Raising a lower bound with T1 and T2 operators, a few at a time: 5 electrons in 6 orbitals of the radical [CH2]BBC with its B2–B3 bond stretched to 2.45 Å

The radical C₂H₇B₂ (SMILES [CH2]BBC, with its heavy atoms numbered from the left), with its B2–B3 bond stretched from 1.65 to 2.45 Å. Bond lengths in Å: C1–B2 1.47; B2–H7 1.18. We keep 5 electrons in 6 localized ROHF/6-31G orbitals of the doublet, and freeze the other 24. Filled in the mean field: 1 = σ(B2–H7), 2 = σ(B2–B3). Half filled: 3 = π(C1–B2). Empty: 4 = p(B3), 5 = σ*(B2–B3), 6 = σ*(B2–H7).

Let a_p and b_p remove an up and a down electron from orbital p, and E_pq = a_p†a_q + b_p†b_q. Then H = Σ h_pq E_pq + ½ Σ (pq|rs) (E_pq E_rs − δ_qr E_ps) is defined by these rounded integrals, with h_pq = h_qp and (pq|rs) = (qp|rs) = (rs|pq). Any others are set to zero. That can drop small repulsion integrals, apart from their mean field, which we add to h. With that and the rounding, this H is only a model of the active space. Energies are in millihartree.
h11 = −2019, h22 = −1615, h33 = −1364, h44 = −996, h55 = −1314, h66 = −1202, h12 = −58, h13 = 11, h14 = 12, h15 = −14, h16 = −82, h23 = 14, h24 = −12, h25 = −212, h26 = −23, h35 = 2, h36 = −36, h46 = −28, h56 = −46
(11|11) = 626, (11|22) = 288, (11|33) = 260, (11|44) = 172, (11|55) = 312, (11|66) = 592, (22|22) = 446, (22|33) = 250, (22|44) = 339, (22|55) = 433, (22|66) = 306, (33|33) = 470, (33|44) = 168, (33|55) = 256, (33|66) = 276, (44|44) = 485, (44|55) = 352, (44|66) = 180, (55|55) = 454, (55|66) = 332, (66|66) = 603
(12|12) = 10, (13|13) = 8, (15|15) = 17, (16|16) = 140, (23|23) = 20, (24|24) = 26, (25|25) = 118, (26|26) = 15, (35|35) = 13, (36|36) = 9, (45|45) = 24, (56|56) = 19
(11|13) = −29, (11|14) = −12, (11|15) = −15, (11|16) = −46, (11|24) = 6, (11|25) = 89, (11|26) = 28, (11|35) = 8, (11|36) = 25, (11|56) = 11, (22|12) = 15, (22|15) = 22, (22|16) = 51, (22|23) = 33, (22|26) = −9, (22|35) = −18, (33|12) = −7, (33|13) = 18, (33|15) = −7, (33|16) = 35, (33|23) = −47, (33|25) = 42, (33|26) = −9, (33|34) = −12, (33|35) = 34, (33|36) = −22, (33|56) = −24, (44|14) = 6, (44|15) = 15, (44|16) = 18, (44|23) = 38, (44|25) = −99, (44|26) = −9, (44|34) = 7, (44|35) = −34, (44|56) = 7, (55|12) = 13, (55|15) = 19, (55|16) = 60, (55|23) = 30, (55|25) = 9, (55|26) = −7, (55|35) = −18, (66|13) = −25, (66|14) = −11, (66|15) = −13, (66|16) = −49, (66|25) = 96, (66|26) = 21, (66|35) = 9, (66|36) = 25, (66|56) = 5
(12|15) = 12, (12|16) = 13, (12|25) = 9, (12|26) = 8, (12|56) = 9, (13|16) = 15, (14|25) = −5, (15|16) = 12, (15|23) = 6, (15|26) = 7, (15|56) = 12, (16|25) = 26, (16|26) = −9, (16|36) = −14, (16|56) = −11, (23|25) = −17, (23|35) = −9, (23|36) = 5, (23|56) = 7, (24|26) = 5, (24|34) = 6, (24|45) = −24, (25|26) = 5, (25|35) = 22, (25|56) = −6, (26|56) = 14, (34|45) = −6

E₀ is the lowest energy of this finite-basis H for 5 electrons with total spin 1/2. ⟨H⟩ is linear in the moments γ_pq = ⟨E_pq⟩ and Γ(pq|rs) = ⟨E_pq E_rs⟩ − δ_qr γ_ps, the spin-free one- and two-electron reduced density matrices (RDMs). As H is real, we can take the state to be real, with γ_pq = γ_qp and Γ(pq|rs) = Γ(rs|pq) = Γ(qp|sr). Minimizing ⟨H⟩ over all values of the moments that meet a chosen set of necessary conditions is a semidefinite program, and gives a lower bound (the variational 2-RDM method, or bootstrap).

Our operators are the excitations E_pq, the triplet excitations M_pq = √6 b_p†a_q, the singlet pairs S_pq = b_q a_p + b_p a_q, the triplet pairs T_pq = √6 a_q a_p, the hole pairs S† and T†, and c_p = √2 a_p and c†. The square roots only clear fractions. Averaging a state over all directions of its spin leaves γ and Γ unchanged, so we always do so, for trial states too. Then γ and Γ determine the averages of our operators' products, through ⟨a_p†a_q⟩ = γ_pq/2, ⟨a_p†b_r†b_s a_q⟩ = [2Γ(pq|rs) + Γ(ps|rq)]/6 and ⟨a_p†a_r†a_s a_q⟩ = [Γ(pq|rs) − Γ(ps|rq)]/6, and the same with a and b exchanged.

The N-representability conditions that we impose are:
- Sum rules, two for the number of electrons and one for the total spin: Σ γ_pp = 5, Σ_r Γ(pq|rr) = 4γ_pq and Σ Γ(pq|qp) = −4.
- The square O†O has ⟨O†O⟩ ≥ 0 for every real combination O of the operators in a chosen basis, so that their moment matrix ⟨A†B⟩ is positive semidefinite. It has a block for each type of operator, and the constant 1 counts as type E. Complete blocks give the P (S, T), Q (S†, T†) and G (E, M) conditions.

For a cubic operator O, the three-body terms cancel in the anticommutator {O†, O} = O†O + OO†, which we take as its square. So ⟨{O†, O}⟩ ≥ 0 is one more condition on the same moments (Erdahl). Cubic operators in the basis get blocks of their own, with entries ⟨{A†, B}⟩. The blocks Ec and Ma hold the products E_pq c_r (spin 1/2) and M_pq a_r (spin 3/2), and if complete they give the T2 condition. Sc and Ta hold S_pq c_r (spin 1/2) and T_pq a_r (spin 3/2), and give T1. Not all are independent, as S_pq c_r + S_qr c_p + S_rp c_q = 0. As in the T2′ condition, block Ec can also take linear operators L′ and L″, through ⟨(O + L′)†(O + L′) + (O + L″)(O + L″)†⟩ ≥ 0.

This H is small enough to diagonalize, so we do that first. To make a trial state, we take the main kets of the exact lowest state, and optimize and round their amplitudes. This trial state, which we don't normalize, gives an upper bound. In its kets, pq creates the singlet pair a_p†b_q† + a_q†b_p†, pp creates a_p†b_p†, and a lone p creates a_p†.
ψ = 1000|11 22 3⟩ − 166|11 55 3⟩ − 83|22 66 3⟩ + 39|11 55 2⟩ − 38|11 33 5⟩ − 33|11 44 3⟩ − 32|11 35 2⟩ − 15|11 25 3⟩ − 15|16 25 3⟩ + 14|22 33 6⟩ + 14|55 66 3⟩ + 13|15 33 2⟩ − 12|22 56 3⟩ − 11|11 56 3⟩ − 10|22 55 3⟩ − 10|22 66 1⟩ + 9|11 44 2⟩ − 8|15 26 3⟩ − 7|11 66 3⟩ − 7|12 66 3⟩ − 6|11 46 3⟩ − 6|12 55 3⟩ − 4|11 33 6⟩ + 4|14 25 3⟩ + 4|25 33 1⟩ + 3|11 33 2⟩ + 3|11 36 2⟩ + 3|26 55 3⟩ − 3|33 55 6⟩ + 3|33 66 5⟩ + 3|44 66 3⟩ − 3|55 66 2⟩ + 2|11 56 2⟩ − 2|12 44 3⟩ − 2|13 22 5⟩ + 2|14 22 3⟩ + 2|15 66 3⟩ + 2|16 55 3⟩ − 2|22 46 3⟩ − 2|23 66 5⟩ − 2|33 55 2⟩ − 2|33 56 2⟩ + |11 35 6⟩ − |16 44 3⟩ + |23 55 6⟩
Its energy is U ≈ −5472.548, and its correlation energy, counted from its first ket, is 37. The orbitals hold 1.98, 1.94, 1.00, 0.00, 0.06 and 0.02 electrons. By the gap we mean U minus the lower bound, and by a gain or loss a rise or fall of the lower bound. We also use E₀ to judge our progress and decide when to stop.

We start with every linear and quadratic operator in the basis. The bound is then −5475.60.

At each step we look for single operators or small groups that would rule out the current minimizer, and shortlist them, mainly by cheap estimates that use ψ. We try each candidate by solving again, and keep the one that raises the bound most per operator. Those that we show or work through are picked afterwards: the winner, and a sample that favours large gains and violations. Choices are made before rounding, and ties or very near ties are broken arbitrarily. Gains, losses and computed bounds follow from the rounded gaps, so a very small gain or loss shows as zero. Moments, matrix entries, weights and other diagnostics are each rounded from unrounded values, so they can disagree in the last digits, or show as zero when small. Numbers are computed in floating point unless they are called proved. Proved bounds are rounded outwards, and the windows between them come from the printed numbers, as do percentages. By the minimizer we mean the optimal moments, taken near their analytic centre if they aren't unique.

The dual solution is a certificate: it writes ⟨H⟩ as the bound plus nonnegative terms, such as weighted squares. A term's slack is its value in ψ, so the slacks add up to the gap and show where the bound, or ψ, falls short. In a tight certificate, an operator's square can therefore have a large weight only if the operator nearly annihilates ψ. A certificate's split into squares isn't unique, so squares that we quote in different places can come from different splits.

Step 1. The gap is 3.05. We try 34 candidates, and show 4.
Terms with most slack, taking at most one from each block: the square of E11 + 0.98 E66 + 0.53 E56 − 2.43 + … with weight 64 has 0.45; the square of M25 − 0.46 M55 + 0.45 M16 + 0.37 M66 + … with weight 36 has 0.31; the square of S16† + 0.72 S23† + 0.58 S13† − 0.51 S33† + … with weight 12 has 0.17.
The off-diagonal moments that lower the minimizer's energy most, relative to ψ, are Γ(22|23) = −0.028 (−0.003 in ψ; coefficient 66 in ⟨H⟩, counting every term with this moment), Γ(16|16) = −0.172 (−0.164 in ψ; coefficient 140 in ⟨H⟩) and Γ(25|25) = −0.327 (−0.321 in ψ; coefficient 118 in ⟨H⟩).
Gains from some candidates: E31c6 → 0.00; S35c2 and S36c2 → 0.01; T12a3, T13a6, T15a6 and T25a6 → 0.10; T15a6 → 0.02.
A larger group can help where its members can't. So when progress is slow, we may also add many of a block's operators at once, and repeatedly drop those that the certificate needs least. Of the groups along the way that are small enough for one step (never over 14) and keep over 15% of the gain that the pruning starts with, we take the one that gains most per operator. Blocks that are hardly violated or lack fewer than four operators are left out. A dash means that the operators added gain too little to be worth pruning, or that pruning left no such group. In blocks Ec, Ma and Sc the pruning starts from only 64 of the missing operators.
block | lowest eigenvalue if complete | missing operators | gain from all | group left by pruning | its gain | per operator
Ec | −0.059 | 228 | 2.94 | E11c3, E13c1, E32c2, E32c5, E35c1, E35c2, E35c5, E36c2, E36c5 | 0.17 | 0.019
Ma | −0.027 | 90 | 1.99 | M11a3, M21a6, M22a3, M23a5, M31a3, M33a5, M51a5, M51a6, M52a5, M53a5, M61a5, M63a6 | 0.38 | 0.032
Sc | −0.053 | 90 | 2.16 | S15c6, S22c1, S22c3, S23c4, S23c5, S33c4, S33c5, S35c2, S46c1, S55c3, S56c1, S56c2, S66c1, S66c2 | 0.37 | 0.026
Ta | −0.015 | 20 | 0.32 | T12a3, T12a5, T12a6, T13a5, T13a6, T15a6, T25a6 | 0.18 | 0.026
We keep M11a3, M21a6, M22a3, M23a5, M31a3, M33a5, M51a5, M51a6, M52a5, M53a5, M61a5 and M63a6.

Step 2. The gap is 2.670. We try 48 candidates, and show 4.
Gains from some candidates: M12a6 → 0.059; M35a6 → 0.010; M41a6 → 0.006; M62a5 → 0.029.
We again add many operators at once and prune them. In blocks Ec, Ma and Sc the pruning starts from only 64 of the missing operators.
block | lowest eigenvalue if complete | missing operators | gain from all | group left by pruning | its gain | per operator
Ec | −0.053 | 228 | 2.561 | E11c2, E11c3, E12c1, E13c1, E16c6, E32c2, E32c5, E35c1, E35c2, E36c1, E36c2, E66c1 | 0.109 | 0.0091
Ma | −0.022 | 78 | 1.613 | M11a5, M12a5, M12a6, M15a6, M22a5, M32a3, M41a2, M41a6, M51a2, M52a3, M52a6, M53a6, M61a6, M65a6 | 0.524 | 0.037
Sc | −0.046 | 90 | 1.811 | S22c3, S23c1, S23c5, S33c2, S33c5, S33c6, S35c2, S36c5, S55c1, S55c3, S66c1 | 0.251 | 0.023
Ta | −0.016 | 20 | 0.281 | T12a3, T12a6, T13a5, T13a6, T15a6, T23a5, T23a6, T25a6 | 0.185 | 0.023
We keep M12a6, which takes two electrons from σ(B2–B3) and σ*(B2–H7) and puts one into σ(B2–H7).

Step 3. The gap is 2.611. We try 48 candidates, and show 8.
(a) The minimizer has Γ(66|66) = 0.0162 (0.0141 in ψ) and Γ(26|53) = 0.005 (0.001 in ψ; coefficient 0 in ⟨H⟩). For A = M63a6 and B = M62a5,
⟨{A†, A}⟩ = 3γ66 − Γ(33|66) − 2Γ(36|63) − 3Γ(66|66) = 0.0011
⟨{A†, B}⟩ = Γ(23|56) − Γ(26|53) = −0.0097, ⟨{B†, B}⟩ = 3γ66 + Γ(22|55) − 2Γ(22|66) − Γ(25|52) − Γ(26|62) − 2Γ(55|66) − Γ(56|65) = 0.018
So O = A + 0.5B has ⟨{O†, O}⟩ = −0.0041, against 0.0052 in ψ.
Adding M62a5 gains 0.034.
(b) The minimizer has Γ(23|36) = −0.05 (0.00 in ψ; coefficient 10 in ⟨H⟩). For A = M21a6, B = M12a6, C = M32a6 and D = M31a3,
⟨{A†, A}⟩ = 3γ22 − 2Γ(11|22) + Γ(11|66) − Γ(12|21) − Γ(16|61) − 2Γ(22|66) − Γ(26|62) = 0.0063
⟨{A†, B}⟩ = −3Γ(12|12) = −0.0218, ⟨{B†, B}⟩ = 3γ11 − 2Γ(11|22) − 2Γ(11|66) − Γ(12|21) − Γ(16|61) + Γ(22|66) − Γ(26|62) = 0.22
⟨{A†, C}⟩ = −3Γ(12|32) = −0.0151, ⟨{B†, C}⟩ = 3γ13 − Γ(12|23) − 2Γ(13|22) − 2Γ(13|66) − Γ(16|63) = −0.003, ⟨{C†, C}⟩ = 3γ33 − 2Γ(22|33) + Γ(22|66) − Γ(23|32) − Γ(26|62) − 2Γ(33|66) − Γ(36|63) = 0.11
⟨{A†, D}⟩ = −2Γ(23|36) − Γ(26|33) = 0.106, ⟨{B†, D}⟩ = 0, ⟨{C†, D}⟩ = Γ(12|36) − Γ(16|32) = 0.00, ⟨{D†, D}⟩ = 3γ33 − Γ(11|33) − 2Γ(13|31) − 3Γ(33|33) = 2.98
So O = A + 0.1B + 0.1C − 0.04D has ⟨{O†, O}⟩ = −0.0016, against 0.0085 in ψ.
Adding M32a6 gains 0.048.
Gains from other candidates: E31c6, E32c6 and E35c1 → 0.033; M22a6 → 0.011; M23a6 → 0.008; M55a6 → 0.030; M63a5 → 0.022; S13c6, S33c6 and S35c2 → 0.046.
We keep M32a6, which takes two electrons from σ(B2–B3) and σ*(B2–H7) and puts one into π(C1–B2). Since M32a6 takes an electron from the nearly empty σ*(B2–H7), and its adjoint puts an electron into the nearly full σ(B2–B3), both nearly annihilate ψ, and its square averages to only 0.12 there. The new certificate has M32a6 in the square of M21a6 − 0.5 M52a5 − 0.16 M53a5 + 0.1 M32a6 + …, with weight 23.

In tables, O combines the new operators, and perhaps some already in the basis, so that its square has a negative average at the minimizer.

Step 4. The gap is 2.563. We try 48 candidates, and show 9.
The minimizer has γ66 = 0.0172 (0.0157 in ψ) and Γ(26|53) = 0.005 (0.001 in ψ; coefficient 0 in ⟨H⟩). For A = T13a6 and B = T12a5,
⟨{A†, A}⟩ = 6 − 3γ11 − 3γ33 − 3γ66 + Γ(11|33) + Γ(11|66) − Γ(13|31) − Γ(16|61) + Γ(33|66) − Γ(36|63) = 0.0001
⟨{A†, B}⟩ = Γ(23|56) − Γ(26|53) = −0.0091, ⟨{B†, B}⟩ = 6 − 3γ11 − 3γ22 − 3γ55 + Γ(11|22) + Γ(11|55) − Γ(12|21) − Γ(15|51) + Γ(22|55) − Γ(25|52) = 0.014
So O = A + 0.5B has ⟨{O†, O}⟩ = −0.0055, against 0.0022 in ψ.
Adding T12a5 and T13a6 gains 0.017, though neither helps alone.
Other candidates:
add | O | ⟨{O†, O}⟩ | in ψ | gain
E31c6, E32c6, E35c1 | E31c6 + 0.3 E32c6 − 0.2 E35c1 | −0.0080 | 0.011 | 0.033
M13a5 | (no short one found with round coefficients and a sizeable violation) | – | – | 0.047
M22a6 | M63a6 − 0.8 M22a6 + 0.6 M22a3 − 0.5 M21a6 | −0.0056 | 0.016 | 0.014
M41a2 | M21a6 + 0.1 M12a6 − 0.04 M31a3 − 0.02 M41a2 | −0.0011 | 0.0083 | 0.045
M53a6 | M21a6 + M63a6 − 0.2 M53a6 + 0.1 M12a6 − 0.04 M31a3 | −0.0034 | 0.014 | 0.038
M62a3 | M63a6 − 0.4 M11a3 + 0.1 M53a5 + 0.02 M62a3 | −0.00045 | 0.0049 | 0.011
M62a5 | M63a6 + 0.4 M62a5 | −0.0032 | 0.0047 | 0.030
S13c6, S33c6, S35c2 | S13c6 + 0.7 S33c6 − 0.7 S35c2 | −0.015 | 0.011 | 0.039
We keep M13a5, which takes two electrons from π(C1–B2) and σ*(B2–B3) and puts one into σ(B2–H7).

Step 5. The gap is 2.516. We try 48 candidates, and show 9.
Slack in each block or other part of the certificate, leaving out any that rounds to zero: E 1.10, M 0.46, S 0.19, S† 0.26, T 0.14, T† 0.01, Ma 0.36.
(a) The minimizer has Γ(23|36) = −0.05 (0.00 in ψ; coefficient 10 in ⟨H⟩). For A = M21a6, B = M12a6, C = M31a3 and D = M41a2,
⟨{A†, A}⟩ = 3γ22 − 2Γ(11|22) + Γ(11|66) − Γ(12|21) − Γ(16|61) − 2Γ(22|66) − Γ(26|62) = 0.00667
⟨{A†, B}⟩ = −3Γ(12|12) = −0.0203, ⟨{B†, B}⟩ = 3γ11 − 2Γ(11|22) − 2Γ(11|66) − Γ(12|21) − Γ(16|61) + Γ(22|66) − Γ(26|62) = 0.218
⟨{A†, C}⟩ = −2Γ(23|36) − Γ(26|33) = 0.106, ⟨{B†, C}⟩ = 0, ⟨{C†, C}⟩ = 3γ33 − Γ(11|33) − 2Γ(13|31) − 3Γ(33|33) = 2.98
⟨{A†, D}⟩ = −3Γ(24|26) = 0.112, ⟨{B†, D}⟩ = 3Γ(14|16) = −0.02, ⟨{C†, D}⟩ = −2Γ(23|34) − Γ(24|33) = −0.02, ⟨{D†, D}⟩ = 3γ44 + Γ(11|22) − 2Γ(11|44) − Γ(12|21) − Γ(14|41) − 2Γ(22|44) − Γ(24|42) = 5.76
So O = A + 0.1B − 0.04C − 0.02D has ⟨{O†, O}⟩ = −0.0011, against 0.0083 in ψ.
Adding M41a2 gains 0.045.
(b) The minimizer has Γ(13|32) = −0.014 (−0.002 in ψ; coefficient 0 in ⟨H⟩) and Γ(35|63) = −0.016 (−0.003 in ψ; coefficient 0 in ⟨H⟩). For A = E31c6, B = E32c6 and C = E35c1,
⟨{A†, A}⟩ = 2γ33 + Γ(11|66) + 2Γ(13|31) − Γ(33|66) = 0.0052
⟨{A†, B}⟩ = Γ(12|66) + 2Γ(13|32) = −0.027, ⟨{B†, B}⟩ = 2γ33 + Γ(22|66) + 2Γ(23|32) − Γ(33|66) = 0.08
⟨{A†, C}⟩ = Γ(15|61) − Γ(35|63) = 0.013, ⟨{B†, C}⟩ = Γ(16|52) = 0.012, ⟨{C†, C}⟩ = 2γ33 − Γ(11|33) + Γ(11|55) + 2Γ(35|53) = 0.07
So O = A + 0.3B − 0.2C has ⟨{O†, O}⟩ = −0.0076, against 0.011 in ψ.
Adding E31c6, E32c6 and E35c1 gains 0.035, though none of them helps alone.
Gains from other candidates: M21a2 → 0.009; M22a6 → 0.019; M51a2 → 0.025; M53a6 → 0.038; M62a5 → 0.028; S13c6, S33c6 and S35c2 → 0.041; T13a6, T15a6 and T25a6 → 0.062.
We keep M41a2, which takes two electrons from σ(B2–H7) and σ(B2–B3) and puts one into p(B3).

Step 6. The gap is 2.471. We try 48 candidates, and show 14.
(a) The minimizer has Γ(66|66) = 0.0161 (0.0141 in ψ) and Γ(35|63) = −0.016 (−0.003 in ψ; coefficient 0 in ⟨H⟩). For A = M63a6, B = M21a6, C = M53a5 and D = M53a6,
⟨{A†, A}⟩ = 3γ66 − Γ(33|66) − 2Γ(36|63) − 3Γ(66|66) = 0.00135
⟨{A†, B}⟩ = −Γ(12|63) − 2Γ(13|62) = −0.0007, ⟨{B†, B}⟩ = 3γ22 − 2Γ(11|22) + Γ(11|66) − Γ(12|21) − Γ(16|61) − 2Γ(22|66) − Γ(26|62) = 0.007
⟨{A†, C}⟩ = −Γ(55|66) − 2Γ(56|65) = −0.0022, ⟨{B†, C}⟩ = 0, ⟨{C†, C}⟩ = 3γ55 − Γ(33|55) − 2Γ(35|53) − 3Γ(55|55) = 0.023
⟨{A†, D}⟩ = 3γ56 − 2Γ(33|56) − Γ(35|63) − 3Γ(56|66) = 0.0114, ⟨{B†, D}⟩ = −Γ(12|53) − 2Γ(13|52) = 0.010, ⟨{C†, D}⟩ = Γ(33|56) − Γ(35|63) − 3Γ(55|56) = 0.012, ⟨{D†, D}⟩ = 3γ55 − 2Γ(33|55) + Γ(33|66) − Γ(35|53) − Γ(36|63) − 2Γ(55|66) − Γ(56|65) = 0.113
So O = A + 0.2B + 0.2C − 0.14D has ⟨{O†, O}⟩ = −0.00082, against 0.0052 in ψ.
Adding M53a6 gains 0.040.
(b) The minimizer has Γ(23|62) = −0.005 (−0.001 in ψ; coefficient 0 in ⟨H⟩) and Γ(66|66) = 0.0161 (0.0141 in ψ). For A = M63a6, B = M22a6 and C = M22a3,
⟨{A†, A}⟩ = 3γ66 − Γ(33|66) − 2Γ(36|63) − 3Γ(66|66) = 0.0014
⟨{A†, B}⟩ = −Γ(22|36) − 2Γ(23|62) = 0.0045, ⟨{B†, B}⟩ = 3γ22 − 3Γ(22|22) − Γ(22|66) − 2Γ(26|62) = 0.0094
⟨{A†, C}⟩ = Γ(22|66) + 2Γ(26|62) = −0.0005, ⟨{B†, C}⟩ = −Γ(22|36) − 2Γ(23|62) = 0.0045, ⟨{C†, C}⟩ = 3γ22 − 3Γ(22|22) − Γ(22|33) − 2Γ(23|32) = 0.005
So O = A − 0.6B + 0.5C has ⟨{O†, O}⟩ = −0.0026, against 0.011 in ψ.
Adding M22a6 gains 0.023.
Gains from other candidates: E31c6, E32c6 and E35c1 → 0.033; E32c6, E35c1 and E36c1 → 0.027; M11a5 and M12a5 → 0.038; M12a5 → 0.007; M31a2 → 0.039; M62a5 → 0.029; M65a6 → 0.026; S13c6, S15c6 and S23c6 → 0.033; S13c6, S23c5 and S33c6 → 0.032; S13c6, S33c6 and S35c2 → 0.039; T12a5 and T13a6 → 0.020; T13a6, T15a6 and T25a6 → 0.061.
We keep M53a6, which takes two electrons from π(C1–B2) and σ*(B2–H7) and puts one into σ*(B2–B3). Since M53a6 takes an electron from the nearly empty σ*(B2–H7), and its adjoint takes an electron from the nearly empty σ*(B2–B3), both nearly annihilate ψ, and its square averages to only 0.11 there. The new certificate has M53a6 in the square of M21a6 − 0.51 M52a5 + 0.28 M63a6 − 0.11 M53a6 + …, with weight 24, and its cross terms with M53a6 supply 2.8 of the coefficient 14 of Γ(23|56) in ⟨H⟩.

Step 7. The gap is 2.431. We try 48 candidates, and show 8.
add | O | ⟨{O†, O}⟩ | in ψ | gain
M11a5, M12a5, M22a5 | M11a5 + 0.6 M11a3 + 0.6 M12a5 − 0.3 M22a5 + 0.2 M12a6 | −0.011 | 0.0094 | 0.067
M11a6 | M21a6 + 0.8 M11a6 + 0.14 M12a6 + 0.1 M32a6 − 0.04 M31a3 − 0.01 M41a2 | −0.0010 | 0.010 | 0.015
M21a5 | M11a3 + M51a6 + 0.1 M53a5 + 0.1 M61a5 − 0.08 M21a5 − 0.01 M31a3 | −0.00060 | 0.0060 | 0.019
M22a6 | M22a6 − 0.9 M63a6 + 0.7 M21a6 − 0.7 M22a3 | −0.010 | 0.021 | 0.026
M31a2 | M21a6 + 0.1 M12a6 + 0.03 M31a2 − 0.03 M31a3 − 0.01 M41a2 | −0.0010 | 0.0070 | 0.044
M62a5 | M63a6 + 0.4 M62a5 + 0.3 M22a3 − 0.1 M53a6 | −0.0022 | 0.0055 | 0.024
M65a6 | M65a6 + 0.8 M63a6 | −0.0065 | 0.0038 | 0.046
T13a6, T15a6, T25a6 | T15a6 + 0.9 T13a6 + 0.7 T25a6 | −0.020 | 0.0063 | 0.064
We keep M65a6, which takes two electrons from σ*(B2–B3) and σ*(B2–H7) and puts one into σ*(B2–H7). The new certificate has M65a6 in the square of M65a6 + 0.78 M63a6 − 0.46 M11a3 − 0.16 M51a6 + …, with weight 10, and its cross terms with M65a6 supply 10 of the coefficient 24 of Γ(15|65) in ⟨H⟩.

Step 8. The gap is 2.385. We try 51 candidates, and show 4.
Gains from some candidates: M11a5 → 0.010; M11a5 and M12a5 → 0.053; M31a2 → 0.030; S13c6 and S33c6 → 0.029.
We again add many operators at once and prune them. In blocks Ec, Ma and Sc the pruning starts from only 64 of the missing operators.
block | lowest eigenvalue if complete | missing operators | gain from all | group left by pruning | its gain | per operator
Ec | −0.048 | 228 | 2.276 | E11c2, E12c1, E16c6, E35c1, E35c2, E36c1, E36c2, E66c1 | 0.108 | 0.014
Ma | −0.019 | 72 | 1.328 | M11a2, M11a5, M12a5, M15a6, M21a5, M22a5, M31a2, M32a3, M41a5, M41a6, M51a2, M52a3, M52a6, M61a6 | 0.497 | 0.036
Sc | −0.040 | 90 | 1.543 | S13c4, S22c3, S23c1, S23c5, S33c2, S33c4, S33c5, S33c6, S35c2, S36c5, S55c1, S55c3, S56c2, S66c1 | 0.237 | 0.017
Ta | −0.014 | 20 | 0.196 | T12a3, T12a6, T13a5, T13a6, T15a6, T23a5, T23a6, T25a6 | 0.130 | 0.016
We keep M11a2, M11a5, M12a5, M15a6, M21a5, M22a5, M31a2, M32a3, M41a5, M41a6, M51a2, M52a3, M52a6 and M61a6.

With 32 operators added, the bound is −5474.436 and the gap is 1.888. We stop here to keep the program small.

Gains from completing one block: Ec → 1.779; Ma → 0.831; Sc → 1.123; Ta → 0.097.
Completing every cubic block would leave a gap of 0.107.

To see which of the first 7 choices still matter, we take each out of the final basis in turn:
operators | gain when added | loss if removed now
M11a3, M21a6, M22a3, M23a5, M31a3, M33a5, M51a5, M51a6, M52a5, M53a5, M61a5, M63a6 | 0.38 | 0.951
M12a6 | 0.059 | 0.131
M32a6 | 0.048 | 0.031
M13a5 | 0.047 | 0.049
M41a2 | 0.045 | 0.040
M53a6 | 0.040 | 0.073
M65a6 | 0.046 | 0.078

The sum-of-squares certificate for the conditions that we chose, rounded to rational numbers and verified in exact arithmetic, proves E₀ ≥ −5474.437. These are some of its main squares:
weight | operator | slack
418 | E16 − 0.15 E11 − 0.15 E66 + 0.25 + … | 0.07
194 | E25 − 0.4 E44 − 0.3 E22 + 0.32 + … | 0.12
185 | E11 + E66 + 0.53 E22 − 3.06 + … | 0.16
92 | E22 + E55 + 0.83 E44 − 2 + … | 0.13
38 | M21a6 − 0.27 M61a6 − 0.26 M52a5 − 0.23 M51a6 + … | 0.24
30 | M61a6 + 0.43 M22a5 − 0.4 M11a5 + 0.26 M65a6 + … | 0.09
The sum E11 + E66 counts the electrons in σ(B2–H7) and σ*(B2–H7) together, and that number fluctuates much less than its parts: its variance is 0.0021 in ψ, against 0.031 for E11 alone.
The sum E22 + E55 counts the electrons in σ(B2–B3) and σ*(B2–B3) together, and that number fluctuates much less than its parts: its variance is 0.0088 in ψ, against 0.12 for E22 alone.

With the trial state, we have proved −5474.437 ≤ E₀ ≤ −5472.548, a window of 1.889, or 5.1% of ψ's correlation energy. Our earlier diagonalization gave E₀ ≈ −5472.612, so the lower bound is off by 1.825 and the upper by 0.064.